The 0–0 Franck–Condon factor for ¹¹B¹²C⁻ → ¹¹B¹²C

In the photodetachment of ¹¹B¹²C⁻, each electronic state has a vibrational Hamiltonian H = −B d²/dρ² + V on ρ = r/rₑ > 0, where r is the bond length and z = 1 − 1/ρ. In cm⁻¹, for the reduced mass 5.7417 u, without rotation or electron spin:

¹¹B¹²C⁻ (³Π): rₑ = 1.424 Å, B = 1.448, V = 320900z² − 206000z³ − 467000z⁴ − 403000z⁵ + 4200000z⁶, fitted to B3LYP/def2-TZVPPD energies from 1.20 to 1.82 Å.
¹¹B¹²C (⁴Σ⁻): rₑ = 1.483 Å, B = 1.335, V = 267700z² − 248000z³ − 333000z⁴ + 5000z⁵ + 2500000z⁶, fitted to B3LYP/def2-TZVPP energies from 1.25 to 1.94 Å.

Outside those ranges each V is only made to keep a single well. These rounded numbers define the problem. Use energy bounds to enclose q, the squared overlap in r of the two exact ground states. All claims are about this model, not about experiment.

Bounds, including any figure marked "at least", are rounded outwards (lower ones down, upper ones up), with Eckart's ε − L and α rounded up, and β − L down. Percentages, ratios and ⟨V⟩ (as ε less the kinetic energy) come from the printed numbers, but ε − L for several functions does not.

If a trial state has energy ε, and L ≤ E₀ and ε < β ≤ E₁, then Eckart's inequality limits its angle α from the ground state: sin²α ≤ (ε − L)/(β − L), in radians. A better L is Temple's, ε − σ²/(β − ε), where σ² is the energy variance. Kratzer's potential D(z − η)² supplies a first L, and β, through its levels D(1 − η)²(1 − g/n²), with g = D/B and n = v + ½ + √(g + ¼).

For ¹¹B¹²C⁻, V ≥ 237580(z − 0.00031)² − 0.1 (g = 164070) gives L = 585.3, and V ≥ 238000(z − 0.0008)² − 1 gives β = 1747. The state ρ^469.5 exp(−468ρ) has kinetic energy 1.448·468²/938 = 338.110 and ⟨V⟩ ≈ 340.516, so ε ≤ 678.626. Then sin²α ≤ 93.4/1161, and α ≤ 0.288. Its energy variance is 313.9, so Temple's bound is L = 678.331, which gives sin²α ≤ 0.295/1068 and α ≤ 0.0167. On a grid, uncertified, α = 0.0045.

For ¹¹B¹²C, V ≥ 177760(z − 0.00034)² − 0.1 (g = 133150) gives L = 486, and V ≥ 178000(z − 0.001)² − 1 gives β = 1449. The state ρ^445.7 exp(−444ρ) has kinetic energy 1.335·444²/890.4 = 295.571 and ⟨V⟩ ≈ 299.110, so ε ≤ 594.681. Then sin²α ≤ 109/963.0, and α ≤ 0.344. Its energy variance is 518.5, so Temple's bound is L = 594.074, which gives sin²α ≤ 0.607/854.9 and α ≤ 0.0267. On a grid, uncertified, α = 0.0065.

In r the trial states decay as exp(−328.65169r) and exp(−299.39312r), and peak at 1.4286 and 1.4887 Å. With I(n, k) = Γ(n)/kⁿ their overlap is

I(916.2, 628.04481)/√(I(940, 657.30338)·I(892.4, 598.78624)) ≈ 0.82278 ≈ cos 0.60451.

Angles between states obey the triangle inequality, so with Temple's bounds the exact states are 0.60451 ± 0.0434 apart, and 0.635 ≤ q ≤ 0.717. The table's later rows mix in neighbouring powers of ρ, equally on both sides, and θ is the angle between the two trial states.

functions | L from | ε − L of ¹¹B¹²C⁻ | α of ¹¹B¹²C⁻ | ε − L of ¹¹B¹²C | α of ¹¹B¹²C | θ | q | width/0.677350 | time
1 | Kratzer | 93.4 | 0.288 | 109 | 0.344 | 0.6045 | [0.10, 1.00] | 133% | –
1 | Temple | 0.295 | 0.0167 | 0.607 | 0.0267 | 0.60451 | [0.635, 0.717] | 12% | 8 ms
3 | Temple | 0.296 | 0.0167 | 0.599 | 0.0265 | 0.60479 | [0.635, 0.717] | 12% | 10 ms
5 | Temple | 0.000112 | 0.000324 | 0.000349 | 0.000640 | 0.6041238 | [0.6764, 0.6783] | 0.28% | 10 ms
7 | Temple | 1.53×10⁻⁵ | 0.000120 | 3.96×10⁻⁵ | 0.000216 | 0.6041205 | [0.67701, 0.67765] | 0.094% | 20 ms
9 | Temple | 1.16×10⁻⁸ | 3.30×10⁻⁶ | 1.97×10⁻⁷ | 1.52×10⁻⁵ | 0.60412036 | [0.677315, 0.677350] | 0.0052% | 30 ms

Three functions gain almost nothing over one. From 1 to 9 functions the sum of Temple's two gaps shrinks 4300000-fold, but that of the angles, which go as their square roots, only 2300-fold. In the last row ¹¹B¹²C contributes 82% of the total. Harmonic states exp(−a(r − rₑ)²/2), with a₁ = 232.156 and a₂ = 203.611 Å⁻² and centres 0.059 Å apart, would give q = [2√(a₁a₂)/(a₁ + a₂)]·exp(−0.059²a₁a₂/(a₁ + a₂)) ≈ 0.68403, too high by at least 0.0066. Since q > ½, no other level of ¹¹B¹²C can take a larger share than v = 0. The nine functions put the zero-point energies in [678.54609, 678.54610] and [594.53515, 594.53516], so it changes by an amount in [−84.01095, −84.01093] cm⁻¹.

Gaps and ratios use the printed bounds unless stated. Intermediate decimals and uncertified values are each rounded from full precision.